The order of the low levels of H₅³⁺ (zigzag, R = 3 bohr)

Two electrons move in the continuum around fixed nuclei: H(1), H(2), H(3), H(4) and H(5) form a planar zigzag with bonds R and angles of 120°, where R = 3. In atomic units Ĥ = h₁ + h₂ + 1/r₁₂, with h = −∇²/2 − 1/r_H(1) − 1/r_H(2) − 1/r_H(3) − 1/r_H(4) − 1/r_H(5). Energies omit the nuclear repulsion, 4·1/3 + 3·1/5.196 + 2·1/7.937 + 1/10.392 ≈ 2.259. The point group is C2v, with H(1) at (0, −5.20, −0.60), H(2) at (0, −2.60, 0.90) and H(3) at (0, 0, −0.60) and the others placed by symmetry. Levels are numbered 1¹A₁, 2¹A₁, … in each sector. How much of their order can be proved?

Bounds are rounded outwards (lower ones down, upper ones up). Gaps come from the printed numbers.

The states of h below −0.56 are counted by the eigenvalues above 1 of its Birman–Schwinger kernel. Expanding that in 2530 Sturmians, with a bound on the rest, shows that eigenvalue number 25 is at most 0.997, so there are only 24: 9×a₁ + 8×b₂ + 4×b₁ + 3×a₂. Gaussian orbitals |i⟩ approximate those, and a₁ + b₂ more allow for correlation. Bounds on their residuals prove h ≥ Σ eᵢ|i⟩⟨i| − 0.56(1 − P), where P projects on all 26. These are the main ones used below, with their radius about the centre of charge, their mean inverse distance from each kind of centre (which shows where they sit) and their e:

orbital | √⟨r²⟩ | ⟨1/r_H(1)⟩ | ⟨1/r_H(2)⟩ | ⟨1/r_H(3)⟩ | e
1a₁ | 2.24 | 0.21 | 0.45 | 0.76 | −1.6222
1b₂ | 3.36 | 0.27 | 0.58 | 0.33 | −1.4899
2a₁ | 3.53 | 0.31 | 0.43 | 0.60 | −1.3692
2b₂ | 4.97 | 0.53 | 0.31 | 0.23 | −1.2031
3a₁ | 4.5 | 0.44 | 0.35 | 0.33 | −1.1924

Without repulsion a configuration has its bare energy, the sum of its e. A state with an electron outside P is only known to lie above −1.6222 − 0.56 = −2.1822, a ceiling on every bound from these orbitals. Bazley's projection restores part of the repulsion: by Cauchy–Schwarz, 1/r₁₂ is at least the operator that is (Q r₁₂ Q)⁻¹ on a set Q of configurations and 0 elsewhere, so that replacement lowers every level. Here Q holds all 676 products, and the true Ĥ in the same space gives upper bounds (57 s). Each gap is relative to the level's distance below the one-electron ion at −1.621.

level | leading configuration (uncertified) | its bare energy | lower | upper | gap
1¹A₁ | (1a₁)² 63% | −1.6222 − 1.6222 = −3.2444 | −2.906 | −2.896 | 0.78%
1³B₂ | 1a₁ 1b₂ 92% | −1.6222 − 1.4899 = −3.1121 | −2.884 | −2.877 | 0.56%
1¹B₂ | 1a₁ 1b₂ 70% | −1.6222 − 1.4899 = −3.1121 | −2.765 | −2.750 | 1.3%
1³A₁ | 1a₁ 2a₁ 88% | −1.6222 − 1.3692 = −2.9914 | −2.738 | −2.726 | 1.1%
2¹A₁ | (1b₂)² 34% | −1.4899 − 1.4899 = −2.9798 | −2.708 | −2.688 | 1.9%
2³B₂ | 1b₂ 2a₁ 79% | −1.4899 − 1.3692 = −2.8591 | −2.643 | −2.630 | 1.3%
3¹A₁ | 1a₁ 3a₁ 61% | −1.6222 − 1.1924 = −2.8146 | −2.629 | −2.614 | 1.5%
3³B₂ | 1a₁ 2b₂ 83% | −1.6222 − 1.2031 = −2.8253 | −2.618 | −2.604 | 1.4%
2¹B₂ | 1a₁ 2b₂ 57% | −1.6222 − 1.2031 = −2.8253 | −2.599 | −2.580 | 2.0%
2³A₁ | 1a₁ 3a₁ 70% | −1.6222 − 1.1924 = −2.8146 | −2.587 | −2.571 | 1.7%
4¹A₁ | 1b₂ 2b₂ 42% | −1.4899 − 1.2031 = −2.6930 | −2.511 | −2.483 | 3.2%
3¹B₂ | 1b₂ 2a₁ 45% | −1.4899 − 1.3692 = −2.8591 | −2.494 | −2.471 | 2.7%
3³A₁ | 1b₂ 2b₂ 64% | −1.4899 − 1.2031 = −2.6930 | −2.478 | −2.460 | 2.1%
4³B₂ | 1b₂ 3a₁ 67% | −1.4899 − 1.1924 = −2.6823 | −2.457 | −2.439 | 2.2%
5¹A₁ | (2a₁)² 36% | −1.3692 − 1.3692 = −2.7384 | −2.444 | −2.410 | 4.3%
4¹B₂ | 2a₁ 2b₂ 30% | −1.3692 − 1.2031 = −2.5723 | −2.419 | −2.388 | 4.0%

The same calculation puts every other level at −2.359 or above, so exactly 9·1 + 7·3 = 30 states lie lower, counting each level's spin and spatial degeneracy. The proved order is 1¹A₁ < 1³B₂ < 1¹B₂ < 1³A₁ < 2¹A₁ < 2³B₂ < {3¹A₁, 3³B₂} < {2¹B₂, 2³A₁} < {4¹A₁, 3¹B₂, 3³A₁} < {4³B₂, 5¹A₁, 4¹B₂}, with chains of overlapping enclosures in braces. Within braces, 4¹A₁ lies below 3³A₁; 4³B₂ lies below 4¹B₂.

Separate Temple–Lehmann bounds with correlated Gaussians narrow 1¹A₁ to [−2.898081, −2.897902], 1³B₂ to [−2.8774910, −2.8774110] and 1¹B₂ to [−2.752680, −2.752390].

Where one configuration makes up at least half of both a triplet and a singlet of the same symmetry, the best of these enclosures test Hund's rule. The means are those of the pure configuration in each spin:

configuration | levels | ⟨r₁₂⟩ | ⟨1/r₁₂⟩ | singlet − triplet | lower level
1a₁ 1b₂ | 1³B₂, 1¹B₂ | 4.49, 2.83 | 0.256, 0.477 | [0.1247310, 0.1251010] | triplet
1a₁ 2b₂ | 3³B₂, 2¹B₂ | 5.11, 5.03 | 0.229, 0.272 | [0.005, 0.038] | triplet
1a₁ 3a₁ | 2³A₁, 3¹A₁ | 4.74, 4.46 | 0.254, 0.328 | [−0.058, −0.027] | singlet